A sum of squares for the XYZ model on an infinite chain with third-neighbour bonds

Each site has a spin ½ with Pauli matrices X, Y, Z, and a string is a product of these. H is the sum of h over all shifts of the site numbers. Enclose the ground-state energy per site, e₀, for
  h = 3X₁X₂ + 3X₁X₄ − 2Y₁Y₂ + Y₁Y₄ + 2Z₁Z₂ + Z₁Z₄

Bounds are rounded outwards (lower ones down, upper ones up). Unless stated otherwise, percentages come from the rounded numbers as printed.

Giving each term its own lowest eigenvalue, e₀ ≥ −12. The aim is to write the energy as a constant plus squares A†A, whose means cannot be negative. H is unchanged by shifts. Average the ground state over them, and write ≃ between operators that then have equal means. In A†A, two strings with real coefficients leave a cross term only if they commute, and a relative factor i reverses that. Take
  A₁ = X₁X₂ + 2X₂X₃ − 3X₂X₅ + Y₂Y₅ + Z₂Z₅
    A₁² = 16 + 4X₁X₃ − 6X₁X₅ − 12X₃X₅ + 6Z₂Z₅ + 6Y₂Y₅ − 2X₂X₅ ≃ 16 − 8X₁X₃ − 6X₁X₅ + 6Z₁Z₄ + 6Y₁Y₄ − 2X₁X₄
  A₂ = 10X₁ + 5X₂ + 8X₄ + 3X₅ − 4iY₁Z₂ − 4iZ₁Y₂
    A₂†A₂ = 230 + 132X₁X₂ + 160X₁X₄ + 60X₁X₅ + 120Z₁Z₂ − 120Y₁Y₂ + 80X₂X₄ + 30X₂X₅ + 48X₄X₅ ≃ 230 + 180X₁X₂ + 190X₁X₄ + 60X₁X₅ + 120Z₁Z₂ − 120Y₁Y₂ + 80X₁X₃
Let W = 10A₁² + A₂†A₂, and compare it with the energy term by term:
operator | coefficient in W | in 60h
X₁X₂ | 180 | 180
X₁X₄ | 10·(−2) + 190 = 170 | 180
Y₁Y₂ | −120 | −120
Y₁Y₄ | 10·6 = 60 | 60
Z₁Z₂ | 120 | 120
Z₁Z₄ | 10·6 = 60 | 60
X₁X₃ | 10·(−8) + 80 = 0 | 0
X₁X₅ | 10·(−6) + 60 = 0 | 0
1 | 10·16 + 230 = 390 | 0
So 60h ≃ W − 390 + 10X₁X₄. As ⟨W⟩ ≥ 0 and no string's mean exceeds 1 in size, e₀ ≥ (−390 − 10)/60 = −20/3 ≥ −6.6667.

For an upper bound, take the uniform mixture with X₁X₂ = X₂X₃ = −1, repeated every two sites. Only products of the fixed strings have nonzero means, so ⟨X₁X₄⟩ = ⟨X₂X₅⟩ = −1, ⟨Y₁Y₂⟩ = ⟨Y₁Y₄⟩ = ⟨Z₁Z₂⟩ = ⟨Z₁Z₄⟩ = ⟨Y₂Y₃⟩ = ⟨Y₂Y₅⟩ = ⟨Z₂Z₃⟩ = ⟨Z₂Z₅⟩ = 0. The terms of h and of its shift by 1 give e₀ ≤ [3·(−1) + 3·(−1) + 3·(−1) + 3·(−1)]/2 = −6.

Hence −6.6667 ≤ e₀ ≤ −6, a gap of 11% of the trial energy's depth below the spectrum's mean (at 0). A ring of 12 sites gives −6.121 (uncertified). Of the unrounded lower bound's slack in that ring, in shares rounded to add up, the squares in turn hold 90%, 10%, and the leftover terms under 1%.